Building the Kantorovich potential of three electrons on 10 sites of a triangular lattice

A finite lattice model has three electrons, at most one per site. Along two unit vectors at 60°, the sites are A (2,0), B (1,1), C (2,1), D (3,1), E (4,1), F (0,2), G (1,2), H (3,2), J (1,3), K (2,3):

    A
   B C D E
  F G   H
     J K

The softened Coulomb pair energy 120/(r + 1) is rounded to w = 60, 44, 40, 33, 30, 26 at squared distances r² = 1, 3, 4, 7, 9, 13. The mean occupations are ρ = A 0.45, B 0.15, C 0.15, D 0.15, E 0.15, F 0.3, G 0.3, H 0.35, J 0.5, K 0.5. A plan is a mixture of configurations (lists of occupied sites) with these means, and V is the least mean repulsion of any plan. No quantum state with these occupations has less.

The pair energies are
   B  C  D  E  F  G  H  J  K
A 60 60 44 33 40 44 33 33 30
B    60 40 30 60 60 33 40 33
C       60 40 44 60 44 44 40
D          60 33 44 60 40 44
E             26 33 60 33 40
F                60 30 44 33
G                   40 60 44
H                      44 60
J                         60

Given any potential u on the sites, call a configuration's repulsion minus its sum of u its net energy. If c is the lowest of the 120 net energies, averaging gives V ≥ c + Σ u_i ρ_i. Start from the potential of ρ less the one unit of charge nearest the site (its own first), rounded: u = A 69, B 80, C 89, D 82, E 66, F 71, G 91, H 78, J 85, K 81. The lowest is BEJ, with c = 103 − 80 − 66 − 85 = −128, so V ≥ −128 + 237.5 = 109.5.

If every lowest configuration has at most k electrons in a set S, but ρ(S) > k, raising u on S by δ gains δ(ρ(S) − k), until a fuller configuration ties. Each step scans many sets for an S with a large gain. It lists the configurations that are lowest, then one that ties with them soonest and its present net energy.
1. S = ACDEFGHJK has ρ = 2.85 but gets 2 from BEJ. CFK has 3 there, at 117 − 89 − 71 − 81 = −124, so δ = 4. Now u = (73, 80, 93, 86, 70, 75, 95, 82, 89, 85), c = −136, V ≥ 112.9.
2. S = FGHJ has ρ = 1.45 but gets 1 from BEJ, CFK, DFK. AHJ has 2 there, at 110 − 73 − 82 − 89 = −134, so δ = 2. Now u = (73, 80, 93, 86, 70, 77, 97, 84, 91, 85), c = −138, V ≥ 113.8.
3. S = G has ρ = 0.3 but gets none from AHJ, BEJ, BHJ, CFK, DFK. AGH has 1 there, at 117 − 73 − 97 − 84 = −137, so δ = 1. Now u = (73, 80, 93, 86, 70, 77, 98, 84, 91, 85), c = −138, V ≥ 114.1.
4. S = EFGHJK has ρ = 2.1 but gets 2 from AGH, AGK, AHJ, BEJ, BHJ, CFK, DFK. EGK has 3 there, at 117 − 70 − 98 − 85 = −136, so δ = 2. Now u = (73, 80, 93, 86, 72, 79, 100, 86, 93, 87), c = −142, V ≥ 114.3.
5. S = FGJ has ρ = 1.1 but gets 1 from AGH, AGK, AHJ, BEJ, BHJ, CFK, DFK, EGK. DFJ has 2 there, at 117 − 86 − 79 − 93 = −141, so δ = 1. Now u = (73, 80, 93, 86, 72, 80, 101, 86, 94, 87), c = −143, V ≥ 114.4.

The lowest configurations can now be mixed into ρ, and such a plan attains the bound:
probability | configuration | repulsion | sum of u
0.25 | AHJ | 33 + 33 + 44 = 110 | 253
0.2 | AGK | 44 + 30 + 44 = 118 | 261
0.15 | CFK | 44 + 40 + 33 = 117 | 260
0.1 | BHJ | 33 + 40 + 44 = 117 | 260
0.1 | DFJ | 33 + 40 + 44 = 117 | 260
0.1 | EGK | 33 + 40 + 44 = 117 | 260
0.05 | BEJ | 30 + 40 + 33 = 103 | 246
0.05 | DFK | 33 + 44 + 33 = 110 | 253
Hence V = 0.25·110 + 0.2·118 + 0.15·117 + 0.1·117 + 0.1·117 + 0.1·117 + 0.05·103 + 0.05·110 = 114.4, which is 59.33 below the mean field, Σ_{i<j} w_ij ρ_i ρ_j ≈ 173.73. Relative to that 59.33, the gap was 8.3% initially, 2.5% after step 1, 0.51% after step 3 and 0.17% after step 4.